Barta bounds for the 2sσ level of NaHe¹²⁺ at R = 0.25

An electron in ℝ³ has H = −½Δ − 11/r_A − 2/r_B in atomic units, with A and B fixed 0.25 apart. With ξ = (r_A+r_B)/0.25 and η = (r_B−r_A)/0.25, 2sσ is f(ξ)g(η), where f has one node and g has no node. We enclose its energy E without any integral.

Bounds are rounded outwards (lower ones down, upper ones up). Gaps come from the printed bounds.

For E = −32p², 2r_Ar_B(H−E) acts on fg as the sum of
X = −(ξ²−1)∂² − 2ξ∂ + p²(ξ²−1) − 3.25ξ and Y = −(1−η²)∂² + 2η∂ + p²(1−η²) − 2.25η.
X's second eigenvalue α and Y's lowest β grow with p and cancel at 2sσ, so α + β ≥ 0 at some p proves E ≥ −32p². Barta's inequality, applied between the nodes, keeps them within the ranges of Xf/f and Yg/g for trial functions with the right numbers of nodes. These ratios have poles unless Xf and Yg vanish at the nodes.

From below, take p = 0.768, t = (ξ−1)/(ξ+1) in [0,1), and f = (ξ+1)^(1.12) e^(−0.768ξ)h(t). Then Xf/f has the term (1.536×2.12 − 3.25)ξ ≥ 0.00632, and the rest is −2.8403 − 1.2544t − [t(1−t)²h″ + (1 − 2.832t − 1.24t²)h′]/h. Put h = (t−0.311)exp(∫v dt) with v ≈ 0.0023, which makes Xf vanish at 0.311. That makes the rest
0.3728 + (2×10⁻⁵)t − 0.0018t² − (5×10⁻⁶)t³,
whose turning and end values are 0.3728 at t = 0, 0.3728 at 0.006 and 0.3711 at 1. Adding the ξ term's 0.00632, α ≥ 0.377.
Put g = exp(∫v dη) with v = 1.01 − 0.07η. Then Yg/g = 0.5898 − 2.25η − 0.5898η² − (1−η²)(0.9501 − 0.1414η + 0.0049η²) + 2η(1.01 − 0.07η)
= −0.3603 − 0.0886η + 0.2154η² − 0.1414η³ + 0.0049η⁴,
whose turning and end values are 0.0900 at η = −1, −0.3713 at 0.28, −0.3636 at 0.77 and −0.3700 at 1. So β ≥ −0.372, α + β ≥ 0.005, and E ≥ −32(0.768)² ≥ −18.88. Here and below, coefficients are shown rounded, but each step and value uses the exact ones.

From above, take p = 0.755, and f = (ξ+1)^(1.15) e^(−0.755ξ)h(t). Then Xf/f has the term (1.51×2.15 − 3.25)ξ ≤ −0.0035, and the rest is −2.887 − 1.323t − [t(1−t)²h″ + (1 − 2.72t − 1.3t²)h′]/h. Put h = (t−0.32)exp(∫v dt) with v ≈ 0.012, which makes Xf vanish at 0.32. That makes the rest
0.227 + 0.050t − 0.008t² − 0.0001t³,
which runs from 0.227 at t = 0 to 0.268 at 1. Adding the ξ term's −0.0035, α ≤ 0.27.
Put g = exp(∫v dη) with v = 1.11 − 0.17η. Then Yg/g = 0.570 − 2.25η − 0.570η² − (1−η²)(1.062 − 0.377η + 0.029η²) + 2η(1.11 − 0.17η)
= −0.492 + 0.347η + 0.123η² − 0.377η³ + 0.029η⁴,
whose turning and end values are −0.310 at η = −1, −0.588 at −0.45, −0.311 at 0.70 and −0.370 at 1. So β ≤ −0.31, α + β ≤ −0.04, and E ≤ −32(0.755)² ≤ −18.24.

At p = 0.768, α's floor 0.377 becomes −0.07 with the node 0.311 at 0.301 and 0.15 with the node 0.311 at 0.321. At p = 0.768, β's floor −0.372 becomes −2.39 without the coefficient 1.01 and −0.47 without the coefficient −0.07. Without (ξ+1)^(1.12), Xf/f would fall like −1.714ξ and give no bound.

Tuning p, the nodes and the polynomials in the two exponents, of the listed degrees in t and η, gives these bounds on E. It starts from a fit to the finite-difference results below. The slack is how far the floors lie under α and β at the true p.
degrees | lower | upper | gap/(−E) | slack under α, β | time
1, 0 | −28.2 | −10.3 | 95% | 0.0003, 2 | 80 ms
1, 1 | −19.0 | −17.3 | 9.1% | 0.0003, 0.05 | 70 ms
2, 2 | −18.81 | −18.54 | 1.4% | 2×10⁻⁵, 0.01 | 90 ms
2, 3 | −18.765 | −18.707 | 0.31% | 2×10⁻⁵, 0.004 | 80 ms
3, 4 | −18.755 | −18.742 | 0.069% | 2×10⁻⁶, 0.001 | 90 ms
4, 6 | −18.75079 | −18.75005 | 0.0039% | <10⁻⁶, 8×10⁻⁵ | 0.1 s
5, 8 | −18.750497 | −18.750451 | 0.00025% | <10⁻⁶, 5×10⁻⁶ | 0.1 s

Finite differences, uncertified, give E ≈ −18.7505 and α = −β ≈ 0.3582, with f vanishing at t ≈ 0.312. At degree 2, the best Yg/g touches its floor at 0.28 (weight 0.61) and 1.00 (weight 0.39), the weights being the Lagrange multipliers of the search for the highest floor. As a distribution these have ⟨η⟩ = 0.56 and ⟨η²⟩ = 0.44, against the true 0.54 and 0.46.